Casimir bounds for spins 3/2 on a triangulated polyhedron with 9 vertices

All 9 sites have spin s = 3/2. H = Σ J Sᵢ·Sⱼ over 21 bonds:
J = 4 on 1–2, 6–7
J = 2 on 1–5, 1–9, 2–3, 2–5, 2–9, 3–7, 5–6, 5–7, 5–9, 6–9, 7–9
J = −1 on 2–4, 2–8, 3–4, 3–8, 4–5, 4–7, 7–8, 8–9
Bound E₀, the lowest of its 262,144 energies, by splitting H into solvable pieces.

Bounds are rounded outwards (lower ones down, upper ones up). Gaps, the slack and its shares come from the printed numbers.

If H is a sum of pieces, E₀ is at least the sum of their lowest eigenvalues. S(A) sums the spins on the sites A, so S(A)² = Σ s(s+1) + 2Σ Sᵢ·Sⱼ. Two such spins of sizes a and b, coupled to c (written a ⊗ b → c), have S(A)·S(B) = [c(c+1) − a(a+1) − b(b+1)]/2. Images are under the 4 symmetries generated by (4 8)(5 9) and (1 6)(2 7).

Minimizing each bond, E₀ ≥ −2×4×(3/2)×(3/2 + 1) − 11×2×(3/2)×(3/2 + 1) − 8×(3/2)×(3/2) = −130.5. That would need S₅·S(1,2,6,7,9) = −5×3.75 = −18.75, below its minimum −12.75.

A star is a site with some of its neighbours. A linear program shares the couplings among stars:
  2 S₂·S(1,3,5,9) ≥ −2×(3/2)×(6 + 1) = −21; likewise S₇·S(3,5,6,9)
  2 S₁·S(2,5,9) ≥ −2×(3/2)×(9/2 + 1) = −16.5; likewise S₆·S(5,7,9)
  −S₂·S₄ ≥ −(3/2)×(3/2) = −2.25; likewise S₂·S₈, S₄·S₇ and S₇·S₈
  −S₃·S₄ ≥ −(3/2)×(3/2) = −2.25; likewise S₃·S₈
  −S₄·S₅ ≥ −(3/2)×(3/2) = −2.25; likewise S₈·S₉
  2 S₅·S₉ ≥ −2×(3/2)×(3/2 + 1) = −7.5
Pairs in several pieces get their full J: 2×2 = 4 on 1–2 (and pairs equivalent by symmetry). So E₀ ≥ −2×21 − 2×16.5 − 4×2.25 − 2×2.25 − 2×2.25 − 7.5 = −100.5. No weights do better: ⟨Sᵢ·Sⱼ⟩ = −3.75 on 1–2, 5–9, 6–7; −2.25 on 1–5, 1–9, 2–3, 2–5, 2–9, 3–7, 5–6, 5–7, 6–9, 7–9; 2.25 on 2–4, 2–8, 3–4, 3–8, 4–5, 4–7, 7–8, 8–9 obeys all such inequalities at this energy. But it makes S(1,2,5,9)² = 15 + 2×(−2×3.75 − 4×2.25) = −18, below its minimum 0.

Adding triangles and tetrahedra:
  0.5 S(1,2,5,9)² ≥ 0; likewise S(5,6,7,9)²
  0.5 S(1,2,5)² ≥ 0.5×(1/2)×(3/2) = 0.375; likewise S(1,2,9)², S(5,6,7)² and S(6,7,9)²
  S₂·S(1,3) ≥ −(3/2)×(3 + 1) = −6; likewise S₇·S(3,6)
  S₃·S(2,7) ≥ −(3/2)×(3 + 1) = −6
  −S₂·S₄ ≥ −(3/2)×(3/2) = −2.25; likewise S₂·S₈, S₄·S₇ and S₇·S₈
  −S₃·S₄ ≥ −(3/2)×(3/2) = −2.25; likewise S₃·S₈
  −S₄·S₅ ≥ −(3/2)×(3/2) = −2.25; likewise S₈·S₉
Pairs in several pieces get their full J: 4×1 = 4 on 1–2; 2×1 = 2 on 1–5, 2–3, 2–5, 5–9 (and pairs equivalent by symmetry). Subtract the squares' s(s+1) terms, 10×3.75 = 37.5. So E₀ ≥ 4×0.375 − 2×6 − 6 − 4×2.25 − 2×2.25 − 2×2.25 − 37.5 = −72. Bicliques such as S(2,7)·S(3,4,5,8,9) gain nothing.

S(A)², S(B)² and S(A)·S(B) commute, so mixed pieces are solvable too, bonded or not:
  −S₄·S(2,3,5,7) + (1/4) S(2,3,5,7)² is least at 3/2 ⊗ 3 → 9/2: −(9/2) + (1/4)×12 = −3/2 [2 images]
  (9/10) S₁·S(2,5,9) + (11/40) S(2,5,9)² is least at 3/2 ⊗ 3/2 → 0: (9/10)×(−15/4) + (11/40)×(15/4) = −75/32 [2 images]
  (19/20) S(1,2)·S(5,9) + (21/20) S(1,2)² + (3/20) S(5,9)² is least at 0 ⊗ 0 → 0: (19/20)×0 + (21/20)×0 + (3/20)×0 = 0 [2 images]
  −(1/4) S₃·S(1,5,9) + (3/40) S(1,5,9)² is least at 3/2 ⊗ 5/2 → 4: −(1/4)×(15/4) + (3/40)×(35/4) = −9/32 [2 images]
  S₂·S(1,3) + (1/8) S(1,3)² is least at 3/2 ⊗ 3 → 3/2: (−6) + (1/8)×12 = −9/2 [2 images]
  −S₂·S₇ ≥ −(3/2)×(3/2) = −9/4
Pairs in several pieces get their full J: 21/10 + 1 + 9/10 = 4 on 1–2; 1/4 − 1/4 = 0 on 1–3; 19/20 + 9/10 + 3/20 = 2 on 1–5; 1 + 2×1/2 = 2 on 2–3; 19/20 + 11/20 + 1/2 = 2 on 2–5; 2×1/2 − 1 = 0 on 2–7; 1/2 − 2×1/4 = 0 on 3–5; 2×11/20 + 2×3/10 + 2×3/20 = 2 on 5–9 (and pairs equivalent by symmetry). Subtract the squares' s(s+1) terms, (47/5)×(15/4) = 141/4. So E₀ ≥ −2×3/2 − 2×75/32 − 2×9/32 − 2×9/2 − 9/4 − 141/4 = −219/4.

Any state's mean energy bounds E₀ from above. A collinear state with 2, 4, 5, 7 down frustrates 1–9, 2–5, 2–8, 3–4, 5–7, 6–9, 7–8 and gives −2×9 − 7×4.5 − 5×2.25 + 3×2.25 + 4×4.5 = −36. In a coupled state Sᵢ acts as gᵢS(A) (projection theorem), with g = 1 at first. Joining A to B adds the energy K times the product S(A)·S(B), where K = Σ J gᵢgⱼ over the bonds between them:
  Align S(1,3) to 3: g = 1/2.
  Align S(4,5) to 3: g = 1/2, inner bonds −1×2.25 = −2.25.
  Align S(8,9) to 3: g = 1/2, inner bonds −1×2.25 = −2.25.
  S(1,3) with S₂, 3 ⊗ 3/2 → 3/2: product (3.75 − 12 − 3.75)/2 = −6, K = 4×(1/2) + 2×(1/2) = 3, energy −18; g scales by (12 − 6)/3.75 = 8/5 and −3/5.
  S(4,5) with S(8,9), 3 ⊗ 3 → 2: product (6 − 12 − 12)/2 = −9, K = 2×(1/2)×(1/2) = 0.5, energy −4.5; g scales by 1/2 and 1/2.
  S(1,2,3) with S₆, 3/2 ⊗ 3/2 → 3: product (12 − 3.75 − 3.75)/2 = 2.25, K = 0, energy 0; g scales by 1/2 and 1/2.
  S(1,2,3,6) with S₇, 3 ⊗ 3/2 → 3/2: product (3.75 − 12 − 3.75)/2 = −6, K = 2×(2/5) + 4×(1/2) = 2.8, energy −16.8; g scales by (12 − 6)/3.75 = 8/5 and −3/5.
  S(1,2,3,6,7) with S(4,5,8,9), 3/2 ⊗ 2 → 1/2: product (0.75 − 3.75 − 6)/2 = −4.5, K = 0.58, energy −2.61.
So E₀ ≤ −2×2.25 − 18 − 4.5 − 16.8 − 2.61 = −46.41, with S = 1/2.

method | certified E₀ | relative gap to −48.864
21 bonds | ≥ −130.500 | 167%
+ 269 stars | ≥ −100.500 | 106%
+ 18 triangles and tetrahedra | ≥ −72.000 | 47%
+ 63 bicliques | ≥ −72.000 | 47%
11 pieces as above | ≥ −54.750 | 12%
SDP, ⟨O†O⟩ ≥ 0 for O linear in the spins (16 moments, <0.1 s) | ≥ −63.562 | 30%
SDP, O quadratic (234 moments, 0.1 s) | ≥ −49.903 | 2.1%
collinear | ≤ −36.000 | 26%
coupled | ≤ −46.410 | 5.0%
matrix-product state (80 multiplets kept, S = 3/2, 2 s) | ≤ −48.864 | 0

Uncertified ⟨Sᵢ·Sⱼ⟩, averaged over images, in the matrix-product state (coupled state in brackets): −3.04 (−3.00) on 1–2, −0.59 (−0.81) on 1–5, −2.74 (−2.70) on 2–3, 1.35 (0.61) on 2–4, 0.33 (0.61) on 2–5, −1.53 (−0.72) on 3–4, 1.80 (2.25) on 4–5, −2.78 (−2.25) on 5–9. The last split's slack, −48.864 + 54.75 = 5.886, divides among its pieces by how far their means in that state (from unrounded correlations) exceed their minima:
piece | mean | minimum | share with images
0.95 S(1,2)·S(5,9) + 1.05 S(1,2)² + 0.15 S(5,9)² | 1.29 | 0 | 44%
−S₄·S(2,3,5,7) + 0.25 S(2,3,5,7)² | −0.90 | −1.5 | 20%
0.9 S₁·S(2,5,9) + 0.275 S(2,5,9)² | −1.87 | −75/32 | 16%
−S₂·S₇ | −1.74 | −2.25 | 9%
−0.25 S₃·S(1,5,9) + 0.075 S(1,5,9)² | −0.10 | −9/32 | 6%
S₂·S(1,3) + 0.125 S(1,3)² | −4.35 | −4.5 | 5%